Grand potential of free fermions on the hexagonal close-packed lattice at T = 1/2

The infinite hexagonal close-packed lattice has sites A and B in each cell (r₁,r₂,r₃). The bonds are A–A(1,0,0), A–A(0,1,0), A–A(1,−1,0), A–B, A–B(1,0,0), A–B(0,1,0), A–B(0,0,−1), A–B(1,0,−1), A–B(0,1,−1), B–B(1,0,0), B–B(0,1,0), B–B(1,−1,0) and their translates, where a bare letter means cell 0. Spinless fermions hop with the one-particle matrix h, whose elements are −1 on every bond, at zero chemical potential. With Boltzmann's constant 1, bound W = −T ln 2 − Ω, where Ω is the grand potential per site.

Bounds are rounded outwards (lower ones down, upper ones up), and the gaps between them come from the printed numbers.

Over h's eigenvalues ε, Ω = ⟨ε⟩/2 − T⟨ln 2cosh(ε/2T)⟩. So W is the mean of g(x) = (1/2) ln cosh(√x) over the spectrum of x = h². As a sum of T ln(1 + x/ν²) over Matsubara frequencies ν, g has derivatives of alternating sign. The largest absolute row sum of h is 12, so x ≤ 144.

Summing the squares in a row of hᵏ gives the diagonal of h²ᵏ.
h²: 12×1² = 12; h⁴: 12² + 18×4² + 2×3² + 18×2² + 18×1² = 540; h⁶: 48² + 12×45² + 6×24² + 20×18² + 12×15² + 6×12² + 12×9² + 18×6² + 6×5² + 36×3² + 6×2² + 18×1² = 42240.

For k = 0, 1, …, the moments mₖ = ⟨xᵏ⟩ begin 1, 12, 540, 42240, 4038300, 423550512, 46982827584, 5417597053440. The means of (144 − x)xᵏ begin 132, 1188, 35520, 2044260, 157964688, 14008446144.

A Gauss, Radau or Lobatto rule replaces the spectrum by a few weighted nodes with the same moments up to order K, fixing none, one or both ends of x's range as nodes. The others are the roots of a polynomial that is orthogonal under the weight which vanishes at those ends. The rule integrates a Hermite interpolant of g, whose remainder has one sign, so rules with a node at 0 give lower bounds and the others upper bounds.
K = 1: Lobatto gives (11/12) g(0) + (1/12) g(144), so W ≥ 0.471.
   Gauss gives g(12), so W ≤ 1.386.
K = 2: Radau gives (11/15) g(0) + (4/15) g(45), so W ≥ 0.802.
   Radau gives (44/45) g(9) + (1/45) g(144) ≈ 1.129 + 0.126, so W ≤ 1.255.
K = 3: Lobatto gives 0.64074 g(0) + 0.34823 g(2960/99) + 0.011029 g(144) ≈ 0 + 0.831 + 0.062, so W ≥ 0.893.
   Gauss, from the roots of 33x² − 2980x + 17940, gives 0.9287 g(6.486) + 0.07130 g(83.82) ≈ 0.864 + 0.302, so W ≤ 1.166.
K = 4: Radau, from the roots of 299x² − 35625x + 550645, gives 0.5169 g(0) + 0.44465 g(18.253) + 0.03849 g(100.9) ≈ 0 + 0.7958 + 0.1800, so W ≥ 0.975.
   Radau, from the roots of 22759x² − 1580865x + 8103545, gives 0.8975 g(5.573) + 0.09683 g(63.89) + 0.005638 g(144) ≈ 0.7523 + 0.3534 + 0.0319, so W ≤ 1.138.

Gaps are relative to the last row's midpoint, W ≈ 1.06, and some odd K are skipped.
K | W ≥ | W ≤ | gap/W
5 | 1.005 | 1.113 | 10%
6 | 1.027 | 1.099 | 6.8%
7 | 1.036 | 1.086 | 4.7%
8 | 1.044 | 1.079 | 3.3%
10 | 1.051 | 1.069 | 1.7%
12 | 1.0561 | 1.0649 | 0.83%
14 | 1.0583 | 1.0630 | 0.44%
These rules and 14 exact moments took 0.3 s. The high-temperature series begins 3 − 45/2 + 1408/3 − 54485/4 ≈ −13171, with growing terms. At K = 8, knowing only x ≤ 288 gives W ≤ 1.084, and having no ceiling W ≤ 1.086, which multiply the gap by 1.1 and 1.2.

The derivatives of ½√x tanh(√x/2T) and of √x alternate too. At K = 14, the first gives the energy −1.331 ≤ ⟨H − μN⟩ ≤ −1.309 per site, hence for the entropy s = (⟨H − μN⟩ − Ω)/T, 0.147 ≤ s ≤ 0.202. The second gives −1.384 ≤ Ω ≤ −1.323 at T = 0.